The best order of 5 unequal ions on a ring

5 classical particles move on a circle of radius 1: 2 of kind A (charge q = 1), 2 of kind B (charge q = 3) and 1 of kind C (charge q = 4). A pair at chord distance r adds qq′/r. Find the order in the ground state, and enclose its energy E₀.

Bounds, including the cost of other orders, are rounded outwards (lower ones down, upper ones up), and the closest rival's energy down and its slack up. Percentages come from the printed bounds.

Clusters first. Each pair is best off diametrically opposite, which gives AA 1 × 0.5, AB 4 × 1.5, AC 2 × 2, BB 1 × 4.5, BC 2 × 6. So E₀ ≥ 27. The sum of a triple's three such pair energies has the minimum (certified as below) AAB 3.954 (×2), AAC 5.032 (×1), ABB 8.437 (×2), ABC 10.611 (×4), BBC 19.019 (×1). Each pair lies in 3 triples, and dividing the total by 3 gives E₀ ≥ 30.42. The 5 clusters of 4, divided by 3, give 33.16.

In a fixed cyclic order a pair's angle θ stays between 0 and 2π, and with r = 2 sin(θ/2) its energy has a second derivative of at least (1/8)qq′. Under shifts δ with Σqδ = 0, the pairs' Taylor terms ½ × (1/8)qq′(δ − δ′)² add up to (3/4)Σqδ², as Σq = 12. So trial angles with net torques G (per radian) bound their whole order by E ≥ E_trial − Σ (1/3)G²/q. Take ABBAC at 0, 64, 152, 216, 288 degrees. For each later particle, a row gives the distance, the pair energy and the torque on that particle, each calculated from the angles.
A₁ | 1.06, 2.83062, 2.265 | 1.941, 1.54592, 0.1927 | 1.902, 0.52573, −0.0854 | 1.176, 3.4026, −2.3416
B₂ | 1.389, 6.478, 3.3541 | 1.941, 1.54592, 0.1927 | 1.854, 6.47121, −1.3073
B₃ | 1.06, 2.83062, 2.265 | 1.854, 6.47121, 1.3073
A₄ | 1.176, 3.4026, 2.3416
particle | G | slack
A₁ | −0.0307 | 0.00031
B₂ | 0.0255 | 7.2×10⁻⁵
B₃ | −0.0255 | 7.2×10⁻⁵
A₄ | 0.0307 | 0.00031
C₅ | 0 | 0
The rows' pair energies sum to 8.30487 + 14.49513 + 9.30183 + 3.4026. The minimum for ABBAC is therefore in [35.50366, 35.50444].

trial for ABBAC | lower | upper | gap/E₀
equal spacing | 34.0 | 35.9 | 5.4%
equilibrium rounded to 5° | 35.445 | 35.527 | 0.23%
equilibrium rounded to 1° | 35.50366 | 35.50444 | 0.0022%
equilibrium rounded to 0.1° | 35.504306 | 35.504334 | 7.9×10⁻⁵%
Measured from the final upper bound, the cluster bounds leave 24%, 14% and 6.6%.

The closest rival, ABABC, taken at 0, 64, 127, 191, 288, has the torques 0.01, −0.024, 0.047, −0.098, 0.065, so it can't go below its energy less its slack, 35.5387 − 0.0023 = 35.5364. Certifying all 4 orders (up to rotation and reflection) at their equilibria, in interval arithmetic, took under 0.01 s.
rank | order | spacings, each to the nearest degree | E, at least
1 | ABBAC | 64, 88, 64, 72, 72 | 35.504326
2 | ABABC | 64, 63, 64, 98, 72 | 35.5382
3 | AABBC | 42, 62, 88, 98, 70 | 35.607
4 | AABCB | 41, 62, 98, 98, 62 | 35.650
The first equilibrium's energy is at most 35.504327. So 35.504326 ≤ E₀ ≤ 35.504327, and the ground state is ABBAC. Any inequivalent order costs at least 0.033 more, about 0.093% of E₀.